Choosing N-representability conditions beyond P, Q and G: 7 electrons in 6 orbitals of the chloromethyl radical with the three bonds at C each 24° out of plane

The chloromethyl radical (CH₂Cl, SMILES [CH2]Cl), with the three bonds at C each 24° out of plane. Bond lengths in Å: C–Cl 1.68; C–H3 1.07. We keep 7 electrons in 6 localized ROHF/6-31G orbitals of the doublet, and freeze the other 18. Filled in the mean field: 1 = σ(C–Cl), 2 = σ(C–H3), 3 = p(Cl). Half filled: 4 = sp(C). Empty: 5 = σ*(C–Cl), 6 = σ*(C–H3).

H = Σ h_pq E_pq + ½ Σ (pq|rs)(E_pq E_rs − δ_qr E_ps), where E_pq = a_p†a_q + b_p†b_q, and a and b annihilate up and down electrons. Our bounds are for this finite model, defined by these rounded integrals, with h_pq = h_qp, (pq|rs) = (qp|rs) = (rs|pq) and all others zero. Repulsion integrals under 12 were replaced by their mean field. All energies are in millihartree.
h11 = −3499, h22 = −3173, h33 = −2654, h44 = −2731, h55 = −2639, h66 = −2226, h12 = −172, h13 = 29, h14 = −2, h15 = −152, h16 = −43, h23 = 23, h24 = −22, h25 = −114, h26 = −305, h34 = −130, h35 = 24, h45 = −24, h46 = 31, h56 = 17
(11|11) = 630, (11|22) = 387, (11|33) = 442, (11|44) = 426, (11|55) = 545, (11|66) = 384, (22|22) = 703, (22|33) = 262, (22|44) = 458, (22|55) = 421, (22|66) = 639, (33|33) = 502, (33|44) = 299, (33|55) = 398, (33|66) = 259, (44|44) = 581, (44|55) = 452, (44|66) = 448, (55|55) = 533, (55|66) = 415, (66|66) = 633
(12|12) = 15, (13|13) = 35, (14|14) = 24, (15|15) = 131, (16|16) = 15, (24|24) = 38, (25|25) = 26, (26|26) = 154, (34|34) = 37, (35|35) = 19, (45|45) = 33, (46|46) = 31, (56|56) = 22
(11|12) = 26, (11|25) = 35, (11|26) = 77, (11|45) = 30, (11|46) = −25, (22|12) = 14, (22|13) = −13, (22|15) = 104, (22|16) = 28, (22|24) = −15, (22|34) = 56, (22|35) = −12, (22|45) = −32, (22|46) = 33, (33|14) = −18, (33|15) = −78, (33|25) = 22, (33|26) = 29, (33|34) = −54, (33|45) = 25, (33|46) = −13, (44|14) = 38, (44|15) = 105, (44|24) = 37, (44|26) = 103, (44|34) = 73, (44|56) = −19, (55|12) = 19, (55|15) = 49, (55|25) = 21, (55|26) = 95, (55|34) = 18, (55|46) = −20, (66|15) = 104, (66|16) = 21, (66|24) = −21, (66|26) = −14, (66|34) = 53, (66|45) = −24, (66|46) = 24
(12|25) = 17, (12|26) = 12, (12|56) = 14, (13|35) = −18, (13|45) = 15, (14|15) = 25, (14|34) = 14, (14|45) = 15, (15|26) = 43, (15|34) = 51, (15|45) = −15, (16|25) = 13, (16|56) = 16, (24|26) = 26, (24|46) = 17, (25|56) = 20, (26|34) = 20, (26|46) = −23

How cheaply can we bound the energy E of the lowest doublet to within 0.2? The variational 2-RDM (two-electron reduced density matrix) lower bound, or bootstrap, is a semidefinite program. Its unknowns are the one- and two-body moments (expectation values), and it minimizes ⟨H⟩ under conditions that the true state meets. The moments that it finds, the minimizer, need not be those of any state. They can be taken real, and averaged over spin rotations. For an open shell, averaging over rotations makes the program smaller but the bound weaker. We start with the sum rules ⟨N⟩ = 7, ⟨E_pq N⟩ = 7⟨E_pq⟩ and ⟨S²⟩ = ¾, and with ⟨O†O⟩ ≥ 0 for every O that removes two electrons (the P condition), adds two (Q) or moves one (G). At each step we try further conditions, going on to larger ones, up to a limit, if none gains much. We shortlist them by their results, and from that list keep the cheapest that meets the target, or else the cheapest that gains at least two thirds as much as the best.

For orbital 1, say, α1 = a1†a1, β1 = b1†b1, α1′ = 1 − α1, n1 = E11, m1 = 2 − n1, S1 is its spin, and z1, s1 and d1 project on zero, single and double occupation. A configuration lists the number of electrons in each orbital. The upper bound comes from a trial state, here the lowest doublet eigenvector, at −13051.481. Its main configurations, with their weights rounded down, are 222100 97.6%, 202102 0.72%, 022120 0.59%, 121210 0.33%, 112111 0.13%, 221200 0.12%. Numbers are computed in floating point unless they are called proved. Proved bounds are rounded outwards. Unproved energies and gains can be off by 1 in their last digit, as we round them so that they add up. Working uses the printed numbers, an expectation value given without working uses the unrounded moments, and a 0 may be a small number rounded.

Step 1. P, Q and G give −13056.317, which leaves a gap of 4.836. We show a few of the moments, rounded, in units of 10⁻⁴. We mostly pick ones that differ a lot from the trial state's, or that a test below depends on.
moment | meaning | trial state | minimizer
z2 | σ(C–H3) empty | 80 | 106
m1n6 | holes in σ(C–Cl) times electrons in σ*(C–H3) | 21 | 75
m2n6 | holes in σ(C–H3) times electrons in σ*(C–H3) | 337 | 426
n5n6 | electrons in σ*(C–Cl) times electrons in σ*(C–H3) | 17 | 127
S2·S4 | spin correlation of σ(C–H3) and sp(C) | −3 | 16
E51 | an electron from σ(C–Cl) to σ*(C–Cl) | 76 | 78
E62² | a pair from σ(C–H3) to σ*(C–H3) | −1704 | −1823
Against the trial state, the minimizer changes the terms of H that move no electrons by +5.95. Among the others, it saves most on moving a pair from σ(C–H3) to σ*(C–H3) (−1.83), then an electron from σ(C–Cl) to σ*(C–Cl) (−1.42), then an electron from σ(C–H3) to σ*(C–H3) (−1.24).

Erdahl's T1 condition is ⟨O†O + OO†⟩ ≥ 0 for any sum O of products of three annihilators. The three-body terms cancel. T2 is like T1, but for products of a creator followed by two annihilators. The negative eigenvalues of the whole T1 matrix, over spin orbitals, add up to −764 in those units, with most weight on products of the orbitals 246 (15%), 126 (14%), 145 (9%) and 445 (8%). Those of T2 add up to −3138, led by 5†26 (6%), 5†15 (5%), 6†26 (4%) and 6†46 (4%).

To find the numbered tests, we scan thousands of simple inequalities at the minimizer, and pick a few that it breaks, favouring short ones with a large estimated gain.

(1) X = α1′ + α2′ − β6 takes integer values, so X(X − 1) ≥ 0.
⟨½X(X − 1)⟩ = ⟨β6 + α1′α2′ − α1′β6 − α2′β6⟩ = 109 + 6 − 21 − 105 = −11, which is impossible. The trial state gives 6.9. Mixing in 11/17.9 ≈ 61% of the trial state would repair it, so alone it can close at most that much of the gap.

(2) The spin of sp(C) can couple to σ(C–H3) only while that holds one electron, and S2·S4 is −¾ in a singlet and ¼ in a triplet. So S2·S4 ≤ ¼ s2.
⟨¼ s2 − S2·S4⟩ = ¼(11) − 16 = −13.25, which is impossible. The trial state gives 11.2. So alone it can close at most 13.25/24.45 ≈ 54% of the gap.

Braces limit O to some orbitals. Three sets in braces give the orbitals for each of O's three factors. Doublet or quartet limits O to that spin. We can ask that a few orbitals have a positive reduced density matrix, with only the electron numbers and spins that the other orbitals can complete. Its higher moments are new unknowns, shared with any other condition on those orbitals.
A condition's cost is its number of Lagrange multipliers: one for an equation or inequality, and r(r + 1)/2 for each spin block with r rows, which makes 2034 for P, Q and G. Its least eigenvalue is that of its matrix at the current minimizer, in the moments' units, with a row for each distinct product of operators. Its gain is the rise in the bound when we add it and solve again. A density matrix has a row for each allowed state. Higher moments are chosen to make the least eigenvalue as large as possible, even where kept conditions share them.
To search for good orbitals for a type of condition, we estimate the gains of many choices, solve with up to three of the most promising, and list the best. Other candidates may just take the orbitals of a numbered test. In all we solve with 11 conditions, and list 8.
condition | cost | least eigenvalue | gain
(1) alone | 1 | – | 0.119
(2) alone | 1 | – | 0.047
(2) for every choice of orbitals | 30 | – | 0.078
doublet T2 on {2,6}†{4}{2,6} | 36 | −53 | 0.715
quartet T2 on {2,4,6} | 45 | −18 | 0.621
density matrix of {1,2,6} | 104 | −1.1 | 0.335
T1 on {2,6}{1,2,6}{2,4,6} | 115 | −49 | 0.978
quartet T2 on {2,5,6}†{1,5,6}{2,5,6} | 171 | −21 | 0.811
We keep doublet T2 on {2,6}†{4}{2,6}, and the gap falls to 4.121.

Step 2.
moment | meaning | trial state | minimizer
z2 | σ(C–H3) empty | 80 | 101
m2n5 | holes in σ(C–H3) times electrons in σ*(C–Cl) | 28 | 110
m2n6 | holes in σ(C–H3) times electrons in σ*(C–H3) | 337 | 397
n5n6 | electrons in σ*(C–Cl) times electrons in σ*(C–H3) | 17 | 142
E51² | a pair from σ(C–Cl) to σ*(C–Cl) | −1537 | −1634

The negative eigenvalues of T1 add up to −741, led by 126 (16%), 145 (12%), 246 (11%) and 445 (9%). Those of T2 add up to −3005, led by 5†26 (6%), 5†15 (5%), 6†26 (4%) and 4†15 (4%).

(3) This tests the amplitude for moving a pair from σ(C–H3) to σ*(C–Cl) with the T2 operators u = a5†a2a6, v = b1†a2b2 and w = b2†b5a6, writing (u,v) for ⟨u†v + vu†⟩.
(u,u) = ⟨α2α5′α6 + α2′α5α6′⟩ = ⟨α6 + α2′α5 − α2′α6 − α5α6⟩ = 103 + 26 − 101 − 34 = −6, which is already impossible
(v,v) = ⟨β1′α2β2 + β1α2′β2′⟩ = ⟨β1′ − β1′α2′ − β1′β2′ + α2′β2′⟩ = 111 − 14 − 5 + 101 = 193
(w,w) = ⟨β2′β5α6 + β2β5′α6′⟩ = ⟨1 − β2′ − β5 − α6 + β2′β5 + β2′α6 + β5α6⟩ = 10000 − 108 − 122 − 103 + 26 + 98 + 37 = 9828
(u,v) = ⟨a6†b1†b2a5⟩ = −29
(u,w) = ⟨a5†b5†b2a2⟩ = −339
(v,w) = 0
For O = 20u + 3v + w, (O,O) = 400(−6) + 9(193) + 9828 + 120(−29) + 40(−339) + 6(0) = −7875, which is impossible. The trial state gives 7724. So alone it can close at most 7875/15599 ≈ 50% of the gap.

(4) The spin of σ(C–H3) can't pair fully with σ(C–Cl) and sp(C) at once. They have spin j ≤ 1, and its product with a spin ½ is at least −(j + 1)/2. So S2·(S1 + S4) ≥ −s2.
⟨s2 + S1·S2 + S2·S4⟩ = 14 + (−14) + (−14) = −14, which is impossible. The trial state gives 20.1.

(5) X = β1′ + α2′ + β2′ − α6 − β6 takes integer values, so X(X − 1) ≥ 0.
⟨½X(X − 1)⟩ = ⟨α6 + β6 + β1′α2′ + β1′β2′ − β1′α6 − β1′β6 + α2′β2′ − α2′α6 − β2′α6 − α2′β6 − β2′β6 + α6β6⟩ = 103 + 103 + 14 + 5 − 24 − 17 + 101 − 101 − 98 − 98 − 101 + 95 = −18, which is impossible. The trial state gives 6.6. So alone it can close at most 18/24.6 ≈ 73% of the gap.

We solve with 35 conditions, and list 12. From a long list like this one we also drop some at random, but never the best of all.
condition | cost | least eigenvalue | gain
(3) alone | 1 | – | 0.218
(5) alone | 1 | – | 0.131
(3) with any coefficients | 6 | −22 | 0.374
(5) for every choice of orbitals | 60 | – | 0.131
(4) for every choice of orbitals | 60 | – | 0.043
density matrix of {1,2,4} | 104 | −0.86 | 0.116
doublet T2 on {1,5}†{4}{1,3,4,5,6} | 171 | −50 | 0.628
quartet T2 on {4,5,6}†{1,5,6}{2,5,6} | 171 | −17 | 0.499
quartet T2 on {2,4,5,6} | 300 | −24 | 0.522
density matrices of {1,3,4}, {1,4,5}, {2,4,6} and {2,5,6} | 416 | −4.4 | 1.721
T1 on {1,2,4,5,6} | 875 | −49 | 2.189
T2 on {1,5}†{4,5,6}{1,2,4,5} | 991 | −54 | 0.772
We keep the density matrices of {1,3,4}, {1,4,5}, {2,4,6} and {2,5,6}, and the gap falls to 2.400.

Step 3.
moment | meaning | trial state | minimizer
z2 | σ(C–H3) empty | 80 | 93
m2n5 | holes in σ(C–H3) times electrons in σ*(C–Cl) | 28 | 92
n5n6 | electrons in σ*(C–Cl) times electrons in σ*(C–H3) | 17 | 87
S3·S6 | spin correlation of p(Cl) and σ*(C–H3) | 0 | 8
E62² | a pair from σ(C–H3) to σ*(C–H3) | −1704 | −1774

The negative eigenvalues of T1 add up to −346, led by 256 (12%), 246 (11%), 156 (9%) and 126 (8%). Those of T2 add up to −1619, led by 2†26 (4%), 6†26 (4%), 1†26 (4%) and 5†26 (3%).

(6) This tests the amplitude for moving an electron from σ(C–Cl) to σ(C–H3) with the T2 operators u = b2†a1a2, v = b1†a1a2, w = b5†a2a6 and x = b3†a1a3.
(u,u) = ⟨α1α2β2′ + α1′α2′β2⟩ = ⟨β2′ + α1′α2′ − α1′β2′ − α2′β2′⟩ = 108 + 8 − 18 − 93 = 5
(v,v) = ⟨α1β1′α2 + α1′β1α2′⟩ = ⟨β1′ − α1′β1′ + α1′α2′ − β1′α2′⟩ = 105 − 73 + 8 − 18 = 22
(w,w) = ⟨α2β5′α6 + α2′β5α6′⟩ = ⟨α6 + α2′β5 − α2′α6 − β5α6⟩ = 105 + 24 − 97 − 24 = 8
(x,x) = ⟨α1α3β3′ + α1′α3′β3⟩ = ⟨β3′ + α1′α3′ − α1′β3′ − α3′β3′⟩ = 33 + 10 − 11 − 4 = 28
(u,v) = ⟨−b2†b1 + b2†b1α1′ + b2†b1α2′⟩ = −31 + 8 + 8 = −15
(u,w) = ⟨a6†b2†b5a1⟩ = −6
(u,x) = ⟨−a2†b3†b2a3⟩ = 5
(v,w) = ⟨a6†b1†b5a1⟩ = 2
(v,x) = ⟨−a2†b3†b1a3⟩ = 1
(w,x) = 0
For O = 6u + 3v + 2w − x, (O,O) = 36(5) + 9(22) + 4(8) + 28 + 36(−15) + 24(−6) − 12(5) + 12(2) − 6(1) − 4(0) = −288, which is impossible. The trial state gives 472. So alone it can close at most 288/760 ≈ 38% of the gap.

(7) While p(Cl) holds one electron, the other orbitals have spin 0 or 1, to make ½ in all. Then S3·S = ½(S² + S3² − (S − S3)²) is ¾ or −¼. So S3·S ≤ ¾ s3.
⟨S3·S⟩ = ⟨¾ s3 + S1·S3 + S2·S3 + S3·S4 + S3·S5 + S3·S6⟩ = ¾(58) + (−1) + 7 + (−2) + 1 + 8 = 56.5
⟨¾ s3 − S3·S⟩ = ¾(58) − 56.5 = −13, which is impossible. The trial state gives 0.1.

Three-positivity is ⟨O†O⟩ ≥ 0 for every O with terms of degree one and three, with the three-body moments as new unknowns.
We solve with 18 conditions, and list 10.
condition | cost | least eigenvalue | gain
(7) alone | 1 | – | 0.052
(6) alone | 1 | – | 0.048
(7) for every choice of orbitals | 6 | – | 0.052
quartet T2 on {1,2,4,6} | 300 | −11 | 0.174
T1 on {1,2,6}{2,5,6}{1,4,5,6} | 650 | −21 | 0.721
T2 on {1,2,3,5}†{1,6}{2,3} | 664 | −6.7 | 0.053
quartet T2 on {1,2,5,6}†{1,2,5,6}{2,4,5,6} | 820 | −16 | 0.560
T1 on {1,2,4,5,6} | 875 | −24 | 0.857
doublet T2 on {1,2,3,6}†{1,2}{1,5,6} | 990 | −11 | 0.221
three-positivity on {1,2,5} | 1094 | −4.5 | 0.167
We keep T1 on {1,2,6}{2,5,6}{1,4,5,6}, and the gap falls to 1.679.

Step 4. The unit is now 10⁻⁵.
moment | meaning | trial state | minimizer
d6 | σ*(C–H3) doubly occupied | 778 | 871
m3n6 | holes in p(Cl) times electrons in σ*(C–H3) | 44 | 534
S3·S6 | spin correlation of p(Cl) and σ*(C–H3) | 1 | 104
E51E43 | electrons from σ(C–Cl) to σ*(C–Cl) and from p(Cl) to sp(C) | −8179 | −8767
E61E52 | electrons from σ(C–Cl) to σ*(C–H3) and from σ(C–H3) to σ*(C–Cl) | −296 | −2559
Against the trial state, the minimizer changes the terms of H that move no electrons by +3.38. Among the others, it saves most on moving two electrons from σ(C–Cl) and σ(C–H3) to σ*(C–Cl) and σ*(C–H3) (−0.73), then two electrons from σ(C–Cl) and p(Cl) to sp(C) and σ*(C–Cl) (−0.60), then an electron from σ(C–Cl) to σ(C–H3) (−0.58).

The negative eigenvalues of T1 add up to −1733, led by 356 (15%), 236 (12%), 445 (8%) and 246 (8%). Those of T2 add up to −9892, led by 6†26 (5%), 2†26 (4%), 1†36 (4%) and 2†36 (3%).

(8) The spin of p(Cl) can couple to σ*(C–H3) only while that holds one electron. So S3·S6 ≤ ¼ s6.
⟨¼ s6 − S3·S6⟩ = ¼(307) − 104 = −27.25, which is impossible. The trial state gives 77. So alone it can close at most 27.25/104.25 ≈ 26% of the gap.

We solve with 20 conditions, and list 10.
condition | cost | least eigenvalue | gain
(8) alone | 1 | – | 0.010
(8) for every choice of orbitals | 30 | – | 0.010
T1 on {3}{1,2,6}{2,4,5} | 189 | −83 | 0.070
quartet T2 on {1,2,4,5} | 300 | −50 | 0.103
doublet T2 on {1,2,3,4}†{6}{1,2,3} | 300 | −49 | 0.028
quartet T2 on {1,2,4,6}†{1,4,5,6}{2,4,5,6} | 820 | −68 | 0.258
density matrix of {1,2,5,6} | 846 | −2.1 | 0.513
T1 on {1,2,4,5,6} | 875 | −58 | 0.136
quartet T2 on {1,2,3,4,5,6}†{1,3,5,6}{2,3,5,6} | 1830 | −70 | 0.177
all of T1 | 2695 | −148 | 0.589
The last addition has cut the gain of T1 on {1,2,4,5,6} from 0.857 to 0.136. We keep the density matrix of {1,2,5,6}, and the gap falls to 1.166.

Step 5. The unit is now 10⁻⁴.
moment | meaning | trial state | minimizer
m2m3 | holes in σ(C–H3) times holes in p(Cl) | 5 | 36
m3n6 | holes in p(Cl) times electrons in σ*(C–H3) | 4 | 38
n5n6 | electrons in σ*(C–Cl) times electrons in σ*(C–H3) | 17 | 45
E51E43 | electrons from σ(C–Cl) to σ*(C–Cl) and from p(Cl) to sp(C) | −818 | −849
E61E52 | electrons from σ(C–Cl) to σ*(C–H3) and from σ(C–H3) to σ*(C–Cl) | −30 | −197

The negative eigenvalues of T1 add up to −132, led by 356 (23%), 236 (11%), 246 (8%) and 156 (8%). Those of T2 add up to −616, led by 6†26 (6%), 2†26 (5%), 2†35 (4%) and 1†36 (4%).

T2′ extends T2 by letting each of its two squares add its own single annihilators, on any of the same orbitals, to O.
We solve with 16 conditions, and list 10.
condition | cost | least eigenvalue | gain
density matrix of {2,3,4,6} | 846 | −0.32 | 0.178
quartet T2 on {1,2,4,5,6} | 1275 | −4.9 | 0.205
quartet T2 on {1,2,3,4,5,6}†{1,4,5,6}{2,4,5,6} | 1830 | −5.2 | 0.226
doublet T2 on {2,3,4,6}†{1,2,5,6}{1,2,5,6} | 2080 | −5.6 | 0.023
all of T1 | 2695 | −14 | 0.317
quartet T2 on {1,2,4,5,6}†{1,3,4,5,6}{2,3,4,5,6} | 2850 | −5.9 | 0.257
quartet T2 | 4095 | −7.6 | 0.316
T2 on {1,2,3,4,6}†{2,3,4}{2,3,4,5,6} | 6600 | −11 | 0.081
T2′ on {1,2,4,5,6} | 10455 | −19 | 0.559
T2 on {1,2,3,4,5,6}†{1,2,3,4}{2,4,5,6} | 17277 | −13 | 0.398
We keep T2′ on {1,2,4,5,6}, and the gap falls to 0.607.

Step 6.
moment | meaning | trial state | minimizer
n5 | electrons in σ*(C–Cl) | 197 | 208
m3n6 | holes in p(Cl) times electrons in σ*(C–H3) | 4 | 13
n5n6 | electrons in σ*(C–Cl) times electrons in σ*(C–H3) | 17 | 28
E61E52 | electrons from σ(C–Cl) to σ*(C–H3) and from σ(C–H3) to σ*(C–Cl) | −30 | −64
E62E43 | electrons from σ(C–H3) to σ*(C–H3) and from p(Cl) to sp(C) | −251 | −324

The negative eigenvalues of T1 add up to −27, led by 155 (17%), 356 (14%), 256 (11%) and 266 (9%). Those of T2 add up to −125, led by 1†15 (5%), 2†26 (5%), 4†15 (4%) and 4†45 (4%).

We solve with 7 conditions, and list 5.
condition | cost | least eigenvalue | gain
three-positivity on {1,2,3} | 1094 | 0.21 | 0.000
all of T1 | 2695 | −4.3 | 0.075
quartet T2 | 4095 | −2.7 | 0.050
doublet T2 on {1,2,3,4,5,6}†{2,3,4,5}{1,3,4,5,6} | 17391 | −6.1 | 0.103
three-positivity on {1,2,3,4,5} | 21330 | −6.4 | 0.291
We keep three-positivity on {1,2,3,4,5}, and the gap falls to 0.316.

We stop here, as the conditions have grown too costly.

These six additions cost 33733, and fall short of the target. Leaving out each addition in turn would lose 0.000, 0.014, 0.003, 0.046, 0.236 and 0.291. For comparison, P, Q and G would leave 1.260 with all of T1 at a cost of 2695, or 0.099 with all of T2′ at a cost of 30201.

For the member of the multiplet with Sz = S, which S₊ annihilates, instead of the average over rotations, P, Q and G alone would cost 5772 and leave an energy gap of 1.931.

For the conditions that we kept, the Lagrange multipliers write H as a constant plus terms with nonnegative expectation values (a sum-of-squares certificate, too long to print). Rounding them and the trial state, checking in exact arithmetic and rounding the result outwards proves −13051.798 ≤ E ≤ −13051.481.
Evaluating the certificate in the trial state shows where the remaining gap is, rounded so as to add up: 0.005 in P, 0.009 in Q, 0.145 in G, 0.005 in the density matrices of {1,3,4}, {1,4,5}, {2,4,6} and {2,5,6}, 0.004 in T1 on {1,2,6}{2,5,6}{1,4,5,6}, 0.009 in the density matrix of {1,2,5,6}, 0.075 in T2′ on {1,2,4,5,6} and 0.064 in three-positivity on {1,2,3,4,5}. The other condition has under 0.001.